Five particles on a line with contact forces, of masses 1, 1, 1, 1 and 1

In the 1D continuum (ħ = 1), five particles with masses 1, 1, 1, 1 and 1 have
H = p₁²/2 + p₂²/2 + p₃²/2 + p₄²/2 + p₅²/2 − 2δ(x₁₂) − 2δ(x₁₃) − 2δ(x₁₄) − 2δ(x₂₃) − 2δ(x₂₄) − 2δ(x₃₄) − 3δ(x₄₅).
E is the bottom of the spectrum at zero total momentum, with no exchange symmetry imposed. Here xᵢⱼ = xᵢ − xⱼ.

Final and intermediate bounds are rounded outwards (lower ones down, upper ones up). Percentage gaps come from the printed bounds.

1. Pairs. If the momentum k is conjugate to a separation x, the lowest level of ak² − gδ(x) is −g²/(4a). A sum of such terms is at least the sum of their minima, and repulsions can be dropped. If each particle splits its kinetic energy equally among its attractive pairs, they get a = 1/3, 1/3, 7/24, 1/3, 7/24, 7/24, 5/8, and E ≥ −(3·4/(1/3) + 3·4/(7/24) + 9/(5/8))/4 = −801/35 ≥ −22.89.

2. Local energy. The kinks of ψ = exp(−(1/2)(2|x₁₂| + 2|x₁₃| + 2|x₁₄| + 2|x₂₃| + 2|x₂₄| + 2|x₃₄| + 3|x₄₅|)) cancel every δ. With the particles in a given order, ψ decays along each gap at a rate that sums the coefficients across it. Let Q = Σ (change of rate at a particle)²/(its mass). With rates in units of 1/2, Hψ/ψ = −(1/8)Q. Up to symmetry the orders are
12345: rates 6, 8, 6, 3; Q = 6² + 2² + 2² + 3² + 3² = 62
12354: rates 6, 8, 6, 9; Q = 6² + 2² + 2² + 3² + 9² = 134
12435: rates 6, 8, 9, 3; Q = 6² + 2² + 1² + 6² + 3² = 86
12453: rates 6, 8, 9, 6; Q = 6² + 2² + 1² + 3² + 6² = 86
12534: rates 6, 8, 11, 9; Q = 6² + 2² + 3² + 2² + 9² = 134
12543: rates 6, 8, 11, 6; Q = 6² + 2² + 3² + 5² + 6² = 110
14235: rates 6, 11, 9, 3; Q = 6² + 5² + 2² + 6² + 3² = 110
14253: rates 6, 11, 9, 6; Q = 6² + 5² + 2² + 3² + 6² = 110
15234: rates 6, 9, 11, 9; Q = 6² + 3² + 2² + 2² + 9² = 134
41235: rates 9, 11, 9, 3; Q = 9² + 2² + 2² + 6² + 3² = 134
By Barta's inequality a worst order, 12354, gives E ≥ −(1/8)·134 = −16.75.

3. The same ψ as a trial state. An order's weight is its relative multiplicity (1 unless marked) over the product of its rates:
Σ weights = 1/864 + 1/2592 + 1/1296 + 1/2592 + 1/4752 + 1/3168 + 1/1782 + 1/3564 + 1/5346 + 1/2673 = 1/216 ≤ 0.0046297,
Σ weights·Q = 62/864 + 134/2592 + 86/1296 + 86/2592 + 134/4752 + 110/3168 + 110/1782 + 110/3564 + 134/5346 + 134/2673 = 49/108 ≥ 0.45370,
so E ≤ −(1/8)·0.45370/0.0046297 ≤ −12.24.

Result: −16.75 ≤ E ≤ −12.24. Relative to the trial state's total binding, 12.24, the gaps are 87.0% (equal shares) and 36.8% (local energy). Orders equivalent to 12354 hold 8.3% of ψ², and those equivalent to 12345, with the largest weight, hold 25.0%.

The same argument bounds each pair of fragments. Their largest Q add up to one of these values, each shown for one split:
2345 and 1: 4² + 3² + 7² = 74
1235 and 4: 4² + 4² = 32
1234 and 5: 6² + 2² + 2² + 6² = 80
345 and 12: 2² + 3² + 5² + 2² + 2² = 46
235 and 14: 2² + 2² + 2² + 2² = 16
123 and 45: 4² + 4² + 3² + 3² = 50
So the break-up threshold is at least −(1/8)·80 = −10, and the cluster is bound by at least 2.24.

Second case. Five particles with masses 1, 1, 1, 1 and 1 have
H = p₁²/2 + p₂²/2 + p₃²/2 + p₄²/2 + p₅²/2 − 2δ(x₁₂) − 2δ(x₁₃) − δ(x₁₄) − 2δ(x₁₅) − 2δ(x₂₃) − δ(x₂₄) − 2δ(x₂₅) − δ(x₃₄) − 2δ(x₃₅) − 2δ(x₄₅).

1. Pairs. If each particle splits its kinetic energy equally among its pairs, they get a = 1/4, 1/4, 1/4, 1/4, 1/4, 1/4, 1/4, 1/4, 1/4, 1/4, and E ≥ −(7·4/(1/4) + 3/(1/4))/4 = −31.

2. Local energy. The kinks of ψ = exp(−(1/2)(2|x₁₂| + 2|x₁₃| + |x₁₄| + 2|x₁₅| + 2|x₂₃| + |x₂₄| + 2|x₂₅| + |x₃₄| + 2|x₃₅| + 2|x₄₅|)) cancel every δ. With rates in units of 1/2, Hψ/ψ = −(1/8)Q. Up to symmetry the orders are
12345: rates 7, 10, 9, 8; Q = 7² + 3² + 1² + 1² + 8² = 124
12354: rates 7, 10, 9, 5; Q = 7² + 3² + 1² + 4² + 5² = 100
12435: rates 7, 10, 11, 8; Q = 7² + 3² + 1² + 3² + 8² = 132
12453: rates 7, 10, 11, 7; Q = 7² + 3² + 1² + 4² + 7² = 124
12534: rates 7, 10, 10, 5; Q = 7² + 3² + 5² + 5² = 108
12543: rates 7, 10, 10, 7; Q = 7² + 3² + 3² + 7² = 116
14235: rates 7, 10, 11, 8; Q = 7² + 3² + 1² + 3² + 8² = 132
14253: rates 7, 10, 11, 7; Q = 7² + 3² + 1² + 4² + 7² = 124
15234: rates 7, 11, 10, 5; Q = 7² + 4² + 1² + 5² + 5² = 116
41235: rates 5, 10, 11, 8; Q = 5² + 5² + 1² + 3² + 8² = 124
By Barta's inequality a worst order, 12435, gives E ≥ −(1/8)·132 = −16.5.

3. The same ψ as a trial state.
Σ weights = 1/5040 + 1/3150 + 1/6160 + 1/5390 + 1/3500 + 1/4900 + 1/6160 + 1/5390 + 1/3850 + 1/4400 ≤ 0.0021885,
Σ weights·Q = 124/5040 + 100/3150 + 132/6160 + 124/5390 + 108/3500 + 116/4900 + 132/6160 + 124/5390 + 116/3850 + 124/4400 ≥ 0.25805,
so E ≤ −(1/8)·0.25805/0.0021885 ≤ −14.73.

Result: −16.5 ≤ E ≤ −14.73. Relative to the trial state's total binding, 14.73, the gaps are 110% (equal shares) and 12.0% (local energy). Orders equivalent to 12435 hold 7.4% of ψ², and those equivalent to 12354, with the largest weight, hold 14.5%.

The same argument bounds each pair of fragments. Their largest Q add up to one of these values, each shown for one split:
2345 and 1: 5² + 2² + 1² + 6² = 66
1235 and 4: 6² + 2² + 2² + 6² = 80
1234 and 5: 5² + 1² + 1² + 5² = 52
345 and 12: 3² + 1² + 4² + 2² + 2² = 34
234 and 15: 3² + 3² + 2² + 2² = 26
123 and 45: 4² + 4² + 2² + 2² = 40
So the break-up threshold is at least −(1/8)·80 = −10, and the cluster is bound by at least 4.73.

Third case. Five particles with masses 1, 1, 1, 1 and 1 have
H = p₁²/2 + p₂²/2 + p₃²/2 + p₄²/2 + p₅²/2 − 2δ(x₁₂) − 2δ(x₁₃) − 2δ(x₁₄) − 3δ(x₁₅) − 2δ(x₂₃) − 2δ(x₂₄) − 3δ(x₂₅) − 2δ(x₃₄) − 3δ(x₃₅) − 2δ(x₄₅).

1. Pairs. If each particle splits its kinetic energy equally among its pairs, they get a = 1/4, 1/4, 1/4, 1/4, 1/4, 1/4, 1/4, 1/4, 1/4, 1/4, and E ≥ −(7·4/(1/4) + 3·9/(1/4))/4 = −55.

2. Local energy. The kinks of ψ = exp(−(1/2)(2|x₁₂| + 2|x₁₃| + 2|x₁₄| + 3|x₁₅| + 2|x₂₃| + 2|x₂₄| + 3|x₂₅| + 2|x₃₄| + 3|x₃₅| + 2|x₄₅|)) cancel every δ. With rates in units of 1/2, Hψ/ψ = −(1/8)Q. Up to symmetry the orders are
12345: rates 9, 14, 15, 11; Q = 9² + 5² + 1² + 4² + 11² = 244
12354: rates 9, 14, 15, 8; Q = 9² + 5² + 1² + 7² + 8² = 220
12435: rates 9, 14, 14, 11; Q = 9² + 5² + 3² + 11² = 236
12453: rates 9, 14, 14, 9; Q = 9² + 5² + 5² + 9² = 212
12534: rates 9, 14, 13, 8; Q = 9² + 5² + 1² + 5² + 8² = 196
12543: rates 9, 14, 13, 9; Q = 9² + 5² + 1² + 4² + 9² = 204
14235: rates 9, 13, 14, 11; Q = 9² + 4² + 1² + 3² + 11² = 228
14253: rates 9, 13, 14, 9; Q = 9² + 4² + 1² + 5² + 9² = 204
15234: rates 9, 14, 13, 8; Q = 9² + 5² + 1² + 5² + 8² = 196
41235: rates 8, 13, 14, 11; Q = 8² + 5² + 1² + 3² + 11² = 220
By Barta's inequality the worst order, 12345, gives E ≥ −(1/8)·244 = −30.5.

3. The same ψ as a trial state.
Σ weights = 1/20790 + 1/15120 + 1/19404 + 1/15876 + 1/13104 + 1/14742 + 1/18018 + 1/14742 + 1/13104 + 1/16016 ≤ 0.00063500,
Σ weights·Q = 244/20790 + 220/15120 + 236/19404 + 212/15876 + 196/13104 + 204/14742 + 228/18018 + 204/14742 + 196/13104 + 220/16016 ≥ 0.13578,
so E ≤ −(1/8)·0.13578/0.00063500 = −6789/254 ≤ −26.72.

Result: −30.5 ≤ E ≤ −26.72. Relative to the trial state's total binding, 26.72, the gaps are 106% (equal shares) and 14.1% (local energy). Orders equivalent to 12345 hold 7.6% of ψ², and those equivalent to 12534, with the joint largest weight, hold 12.0%.

The same argument bounds each pair of fragments. Their largest Q add up to one of these values, each shown for one split:
2345 and 1: 7² + 3² + 2² + 8² = 126
1235 and 4: 7² + 3² + 1² + 9² = 140
1234 and 5: 6² + 2² + 2² + 6² = 80
345 and 12: 5² + 5² + 2² + 2² = 58
235 and 14: 5² + 1² + 6² + 2² + 2² = 70
234 and 15: 4² + 4² + 3² + 3² = 50
123 and 45: 4² + 4² + 2² + 2² = 40
So the break-up threshold is at least −(1/8)·140 = −17.5, and the cluster is bound by at least 9.22.